The Neumann gap of a pentomino

· A ·
B C D
E · ·

With ∂ψ/∂n = 0 on the boundary of these 5 unit squares, the continuum −∇² has λ₁ = 0. Bound λ₂. Does the Payne–Weinberger bound for convex regions survive?

Bounds are rounded outwards (lower ones down, upper ones up). Widths and ratios come from the printed bounds.

Let m be the mean of ψ on a square. Over adjacent pairs, Σ(m − m′)² ≤ ∫|∇ψ|², and the variance within the squares is at most ∫|∇ψ|²/π². Adding the variances between and within them gives 1/λ₂ ≤ 1/a + 1/π², where a is the gap of the squares' graph Laplacian.

The graph is a tree. Join every pair of squares by its path. By Cauchy–Schwarz, 5/a is at most the largest total length of the paths through one link.

link | smaller side | sizes | each side's summed distances to it | total length
BC | BE | 2, 3 | 1, 2 | 2×3 + 3×1 + 2×2 = 13
BE | E | 1, 4 | 0, 5 | 4 + 5 = 9
AC | A | 1, 4 | 0, 4 | 4 + 4 = 8
CD | D | 1, 4 | 0, 4 | 4 + 4 = 8

So a ≥ 5/13 and λ₂ ≥ 0.370. The Laplacian has the diagonal (1, 2, 3, 1, 1). With 0.518 taken off it, the pivots are 0.482, 1.48, −0.267, 4.22, 0.0016. Only C's is negative, so a > 0.518 and λ₂ ≥ 0.492. From above, try a bilinear ψ with these corner values:

  · −10  −8   ·
 11  −1 −10 −17
 15   9 −11 −17
 19  20   ·   ·

Summed from A to E, ∫|∇ψ|² = (268 + 816 + 1504 + 256 + 424)/6 = 1634/3, ∫ψ² = (1996 + 3000 + 1102 + 6934 + 9130)/36 = 11081/18 and ∫ψ = 0. Without its mean, ψ gives λ₂ ≤ 0.885. On triangles of diameter h, Crouzeix–Raviart elements with Liu's correction, and conforming linear ones, give these lower and upper bounds:

h | edges | lower | upper | width/upper | time
1 | 36 | 0.609 | 0.900 | 32% | 7 ms
1/2 | 132 | 0.680 | 0.790 | 14% | 10 ms
1/4 | 504 | 0.710 | 0.752 | 5.6% | 20 ms
1/8 | 1968 | 0.722 | 0.739 | 2.3% | 0.1 s (also bounding λ₃ to λ₆)

The farthest corners are 2 apart across and 3 in height. For a convex region, Payne and Weinberger would give λ₂ ≥ π²/13 = 0.759. Here that is false: it is 1.03 times the upper bound 0.739.